Replacing the long-range repulsion in a 12-dot piece of the triangular lattice by a short-range lower bound

The dots, with one orbital each, lie on a triangular grid:

   1
 2   3
   4       5   6
 7   8   9  10
  11  12

The 19 nearest-neighbour bonds are 1–2–3–4, 5–6, 7–8–9–10, 11–12, 1–3, 2–4, 4–7, 4–8, 5–9, 5–10, 6–10, 7–11, 8–11, 8–12 and 9–12. The Hamiltonian is H = −t Σ hᵢⱼ + U Σ nᵢ↑nᵢ↓ + Σ Vᵢⱼnᵢnⱼ, where hᵢⱼ = Σσ (c†ᵢσ cⱼσ + h.c.) hops along a bond. Here t = 1 and U = 4, so energies are in units of t. The last sum has each pair of dots once. At r spacings apart, Vᵢⱼ is 1.6/r rounded to 0.01.

E₀ is the lowest energy of this finite extended Hubbard model with four electrons. How much of the repulsion can a short-range model keep, while staying below it as an operator?

Bounds are rounded outwards (lower ones down, upper ones up), and the uniform repulsion W is rounded down. Errors come from the printed numbers.

Up to one-body terms the repulsion is ½Σᵢⱼ Vᵢⱼnᵢnⱼ, with Vᵢᵢ = U. Some of its rows are:
dot 1: 4.00, 1.60, 1.60, 0.92, 0.60, 0.46, 0.60, 0.60, 0.53, 0.44, 0.46, 0.44
dot 2: 1.60, 4.00, 1.60, 1.60, 0.60, 0.44, 0.92, 0.80, 0.60, 0.46, 0.60, 0.53
dot 3: 1.60, 1.60, 4.00, 1.60, 0.92, 0.60, 0.80, 0.92, 0.80, 0.60, 0.60, 0.60
dot 4: 0.92, 1.60, 1.60, 4.00, 0.80, 0.53, 1.60, 1.60, 0.92, 0.60, 0.92, 0.80
dot 7: 0.60, 0.92, 0.80, 1.60, 0.60, 0.44, 4.00, 1.60, 0.80, 0.53, 1.60, 0.92
dot 8: 0.60, 0.80, 0.92, 1.60, 0.92, 0.60, 1.60, 4.00, 1.60, 0.80, 1.60, 1.60

Put xᵢ = nᵢ − ρᵢ, with ρ = (0.32, 0.37, 0.32, 0.31, 0.32, 0.32, 0.3, 0.44, 0.31, 0.37, 0.32, 0.3) rounded from the symmetry-averaged density of H's numerical ground state and adjusted so that Σxᵢ = 0; all eigenvalues below are on such neutral vectors. If V − W is positive semidefinite on them, dropping ½x·(V − W)x can only lower the energy. This is Onsager's argument, and it leaves the repulsion W and a one-body potential. The simpler model's ground state, tried in the full H, also gives an upper bound. A uniform on-site W can be as large as V's least eigenvalue, 1.765, whose charge pattern is (0.16, −0.20, −0.18, 0.47, −0.18, 0.16, −0.18, −0.44, 0.47, −0.20, 0.32, −0.18). With W = 1.76, the dropped term's mean in H's numerical ground state is spread over V's eigenvectors as follows.

eigenvalue v | ⟨x²⟩ along it | ½(v − 1.76)⟨x²⟩
1.765 | 0.3301 | 0.001
1.901 | 0.3127 | 0.022
2.025 | 0.3218 | 0.043
2.283 | 0.3327 | 0.087
2.289 | 0.3322 | 0.088
2.482 | 0.3001 | 0.108
2.493 | 0.3283 | 0.120
3.160 | 0.2855 | 0.200
3.426 | 0.2283 | 0.190
5.575 | 0.1140 | 0.217
6.228 | 0.0744 | 0.166

A small semidefinite program then chooses, for each of three ranges, a W that is positive semidefinite on neutral vectors and makes that mean nearly least, and V − W ⪰ 0 is checked exactly after rounding. The table has one entry of each symmetry class where some W isn't 0.

dot or pair | V | W on-site | W up to one bond | W up to two bonds
1 | 4.00 | 2.00 | 3.19 | 3.32
2 | 4.00 | 2.25 | 2.96 | 3.11
3 | 4.00 | 2.21 | 2.86 | 2.88
4 | 4.00 | 1.26 | 2.54 | 3.16
7 | 4.00 | 2.09 | 2.75 | 3.26
8 | 4.00 | 1.90 | 2.83 | 3.21
11 | 4.00 | 1.79 | 3.20 | 3.38
1–2 | 1.60 | 0 | 0.81 | 0.87
1–3 | 1.60 | 0 | 0.75 | 0.81
2–3 | 1.60 | 0 | 0.67 | 0.73
2–4 | 1.60 | 0 | 0.47 | 0.83
3–4 | 1.60 | 0 | 0.47 | 0.68
4–7 | 1.60 | 0 | 0.48 | 0.88
4–8 | 1.60 | 0 | 0.48 | 0.84
7–8 | 1.60 | 0 | 0.57 | 0.89
7–11 | 1.60 | 0 | 0.74 | 0.98
8–11 | 1.60 | 0 | 0.72 | 0.93
1–4 | 0.92 | 0 | 0 | 0.27
2–7 | 0.92 | 0 | 0 | 0.16
2–8 | 0.80 | 0 | 0 | 0.09
3–7 | 0.80 | 0 | 0 | 0.05
3–8 | 0.92 | 0 | 0 | 0.12
4–9 | 0.92 | 0 | 0 | 0.18
4–11 | 0.92 | 0 | 0 | 0.30
4–12 | 0.80 | 0 | 0 | 0.18
7–12 | 0.92 | 0 | 0 | 0.33

Each interacting model's energy is certified by Cholesky factorization in every spin sector, in about 2.3 s. The best determinant found, which breaks spin symmetry with |n↑ − n↓| up to 0.29, gives −6.002, which is 0.215 above the last row's upper bound. Errors are measured from that bound, as shares of this correlation energy.

W | largest eigenvalue of V − W | dropped term's mean in H's state | Σ⟨nᵢ↑nᵢ↓⟩ in the simpler model | E₀ ≥ | E₀ ≤ | lower bound's error
none (Hartree) | 6.23 | 3.848 | 0.34 | −10.393 | −5.720 | 1942%
uniform on-site | 4.47 | 1.242 | 0.21 | −7.570 | −6.073 | 629%
on-site | 4.26 | 0.975 | 0.21 | −7.294 | −6.092 | 501%
up to one bond | 1.78 | 0.298 | 0.16 | −6.524 | −6.210 | 143%
up to two bonds | 1.01 | 0.146 | 0.16 | −6.368 | −6.215 | 70%
all of V | 0.00 | 0.000 | 0.15 | −6.218 | −6.217 | –

Cutting V off in the fluctuations x, while keeping the one-body potential, isn't safe. Taking U alone or U and the bonds' Vᵢⱼ as W leaves least eigenvalues of −2.24 and −2.31 in V − W, and gives energies of about −4.218 and −5.992, both above E₀.